The least central charge that holds a charge −1/6 of mass 9 beside an electron, in an S state

In continuous space, with ħ = 1, take particle 1 of mass 1 and charge −1, particle 2 of mass 9 and charge −1/6, and a fixed centre of charge Z:
H = p₁²/2 + p₂²/18 − Z/r₁ − Z/(6r₂) + 1/(6r₁₂),
with r₁ and r₂ measured from the centre. The sector with L = 0 and even parity has a level below the 1s energy of particle 1 and the centre exactly when Z exceeds a critical value Z*. Enclose Z*.

Bounds are rounded outwards (lower ones down, upper ones up). Gaps come from the printed numbers, as does the percentage, which is rounded down.

Scaling. In the Bohr units of particle 1 and the centre, with λ = 1/Z, binding means that M(λ) = p₁²/2 + (1/9)p₂²/2 − 1/r₁ − 1/(6r₂) + λ/(6r₁₂) + ½ has a negative level. M rises with λ, so one trial function bounds λ* = 1/Z* from below. An upper bound needs a proof that M ≥ 0.

Counting levels. With Π the projector on particle 1's 1s state, Cauchy–Schwarz gives 1/r₁₂ ≥ Π/d(r₂), where d(r) = r + 1/r − (1/r + ½)exp(−2r) is the mean of r₁₂ in that state. Outside Π, M is then at least ½ − ⅛ − 0.125 = 0.25. So M has no more negative levels than p²/18 + v in the s wave, with v = (1/6)(λ/d − 1/r). At λ = 1, v is −0.23, −0.074, −0.016, −0.0024, −3.2e-4 and −4.1e-5 at r = 0.5, 1, 2, 4, 8 and 16. By Sturm's theorem, the nodes of the zero-energy solution in a step potential below v bound the number of levels:
λ | nodes at r | levels, at most
1 | 1.9 | 1
1.02 | 1.9 | 1
1.41 | none | 0
The projection alone thus gives λ* ≤ 1.41.

Temple's bound for a coupling. M = M(1) has at most one negative direction, so any ψ with ⟨M⟩ < 0 gives M ≥ −|Mψ⟩⟨Mψ|/|⟨M⟩|. Cauchy–Schwarz bounds |Mψ⟩⟨Mψ| by K × 1/(6r₁₂), with K = ⟨Mψ|6r₁₂|Mψ⟩. Hence λ* ≤ 1 + K/|⟨M⟩|, while any ψ gives λ* ≥ 1 − ⟨M⟩/⟨1/(6r₁₂)⟩. The two sides are optimized separately and evaluated in interval arithmetic, among
ψ = P(Ω) exp(−r₁ − r₂) + P(Ω − 1) exp(−1.2r₁ − 2.6r₂),
where each P(n) is any polynomial of degree n in r₁, r₂, r₁₂ (absent for n < 0).
Ω | terms | λ* ≥ | λ* ≤ | gap/(λ* − 1) | seconds
0 | 1 | 1.06 | 8.57 | 52 | 0.01
1 | 5 | 1.11 | 2.75 | 11 | 0.01
2 | 14 | 1.142 | 1.233 | 0.63 | 0.02
3 | 30 | 1.144 | 1.156 | 0.083 | 0.06
4 | 55 | 1.1446 | 1.1463 | 0.012 | 0.3
5 | 91 | 1.14478 | 1.14534 | 0.0039 | 0.6
6 | 140 | 1.14484 | 1.14506 | 0.0015 | 2
7 | 204 | 1.144863 | 1.144959 | 6.6e-4 | 3
8 | 285 | 1.144873 | 1.144918 | 3.1e-4 | 7
9 | 385 | 1.144877 | 1.144900 | 1.6e-4 | 10
At Ω = 3, for example, the upper bound's function has ⟨M⟩ ≈ −0.0127 and K ≈ 0.00197. Gaps are divided by λ* − 1 ≈ 0.145. The best bounds give 0.873438 ≤ Z* ≤ 0.873457.

What mattered at Ω = 7:
restriction | terms | λ* ≥ | λ* ≤ | gap/(λ* − 1)
no r₁₂ in P | 64 | 1.12 | 2.31 | 8.2
only even powers of r₁₂ | 120 | 1.14 | 1.32 | 1.2
P linear in r₁₂ | 113 | 1.144 | 1.172 | 0.19
without exp(−1.2r₁ − 2.6r₂) | 120 | 1.14480 | 1.14548 | 0.0047

What follows. Binding survives a net Coulomb repulsion at long range, down to a central charge at least 12.65% below 1. In the last four rungs the best trial function at its threshold has ⟨r₁₂⟩ = 3.01, 3.03, 3.05 and 3.06 (uncertified), and in the last ⟨1/r₁₂⟩ = 0.496. For Z between Z* and 1, and at 1 itself, the sector has exactly one bound level.